Quantum Max Cut on the Grötzsch graph, with weights

On 11 qubits, hᵢⱼ = (1 − SWAPᵢⱼ)/2 projects on a singlet. Bound the top eigenvalue λ of Σ w hᵢⱼ over the 20 edges:
w = 3 on 6–11, 7–11, 8–11, 9–11, 10–11
w = 2 on 1–7, 2–8, 3–10, 4–6, 5–9
w = 1 on 1–2, 1–4, 1–9, 2–3, 2–6, 3–5, 3–7, 4–5, 4–10, 5–8

Bounds are rounded outwards (lower ones down, upper ones up). Percentages come from the printed bounds, and the share of λ that the matching achieves is rounded down.

Any state's score bounds λ from below. A maximum cut, {1…5,11} | {6…10}, misses 1–2, 1–4, 2–3, 3–5, 4–5, and scores 30/2 as a product state. Singlets on the matching 1–7, 2–8, 3–10, 5–9, 6–11 leave 1/4 on the other edges, and score 11 + 24/4 = 17.

From above, a star of d edges has Σh ≤ (d+1)/2, so the positive parts of 2⟨h⟩ − 1 form a fractional matching. Its dual, yᵢ + yⱼ ≥ w with y = 3/2 on {6…11} and 1/2 on {1…5}, gives λ ≤ (35 + 11.5)/2 = 23.25.

Squares of Hermitian operators are nonnegative, and expand by h² = h and {hᵢⱼ, hᵢₖ} = (hᵢⱼ + hᵢₖ − hⱼₖ)/2. Images are under the 5 symmetries generated by (1 2 3 5 4)(6 7 8 10 9).
  (7 − 2(h₁,₂ + h₁,₄ + h₁,₉) − 5h₁,₇)² = 49 − 15(h₁,₂ + h₁,₄ + h₁,₉) − 30h₁,₇ − 2(h₂,₄ + h₂,₉ + h₄,₉) − 5(h₂,₇ + h₄,₇ + h₇,₉), weight 2, 5 images
  (7 − 5h₁,₇ − 2h₃,₇ − 3h₇,₁₁)² = 49 − 32.5h₁,₇ − 16h₃,₇ − 22.5h₇,₁₁ − 5h₁,₃ − 7.5h₁,₁₁ − 3h₃,₁₁, weight 2, 5 images
  (3 − (h₆,₁₁ + h₇,₁₁ + h₈,₁₁ + h₉,₁₁ + h₁₀,₁₁))² = 9 − 3(h₆,₁₁ + h₇,₁₁ + h₈,₁₁ + h₉,₁₁ + h₁₀,₁₁) − 0.5(h₆,₇ + h₆,₈ + h₆,₉ + h₆,₁₀ + h₇,₈ + h₇,₉ + h₇,₁₀ + h₈,₉ + h₈,₁₀ + h₉,₁₀), weight 47
The weighted sum is ≥ 0, with constant 5×2×49 + 5×2×49 + 47×9 = 1403. Dropping non-edges, each coefficient of −h should reach 62w:
  1–2, 1–4, 2–3, 3–5, 4–5: 2×2×15 = 60, short by 2 each
  1–7, 2–8, 3–10, 4–6, 5–9: 2×30 + 2×32.5 = 125
  1–9, 2–6, 3–7, 4–10, 5–8: 2×15 + 2×16 = 62
  6–11, 7–11, 8–11, 9–11, 10–11: 2×22.5 + 47×3 = 186
Since h ≤ 1, λ ≤ (1403 + 10)/62 < 22.7904.

Diagonalization certifies 19.6743 ≤ λ ≤ 19.6744. Measured from the lower end, the stars are 18% off and these squares 16%. At level k of a hierarchy, a semidefinite program finds the best sum of squares of degree-k polynomials in Paulis or swaps:
  Pauli level 1 (11 moments): λ ≤ 28.8455, 47% off
  swap level 1 (209 moments): λ ≤ 20.5470, 4.4% off
  Pauli level 2 (209 moments, 0.3 s): λ ≤ 20.2086, 2.7% off
  swap level 1 plus products of two edges (1169 moments, 6 s): λ ≤ 19.6806, 0.032% off

Uncertified ⟨h⟩ at swap level 1 (in brackets, the top eigenstate), for one edge of each symmetry class: 0.39 (0.18) on 1–2, 0.79 (0.83) on 1–7, 0.50 (0.49) on 1–9, 0.54 (0.54) on 6–11. The relaxation puts 17.837 on the 55 pairs within {1…11}, where a total spin ≥ 1/2 allows (11 − 1)(11 + 3)/8 = 17.5. That constraint alone gives 20.3370, closing 24% of the gap.

Total spin 11/2 scores 0. For each lower total spin S, the top eigenvalue, and its bound from swap level 1 with ⟨hS²⟩ = S(S+1)⟨h⟩ imposed:
  S = 9/2, irrep [10,1], dimension 11 − 1 = 10: x/2 ≈ 9.354, where x² − 24x + 99 = 0; bound 9.355
  S = 7/2, irrep [9,2], dimension 55 − 11 = 44: 12.925; bound 13.245
  S = 5/2, irrep [8,3], dimension 165 − 55 = 110: 15.910; bound 16.554
  S = 3/2, irrep [7,4], dimension 330 − 165 = 165: 18.054; bound 18.970
  S = 1/2, irrep [6,5], dimension 462 − 330 = 132: 19.674; bound 20.333
Only S = 1/2 has a bound reaching λ.

By the printed squares alone, the matching achieves 17/22.7904 ≥ 74.5% of λ. With an integral matching the star formula would read (35 + 11)/2 = 23, and the squares prove that too.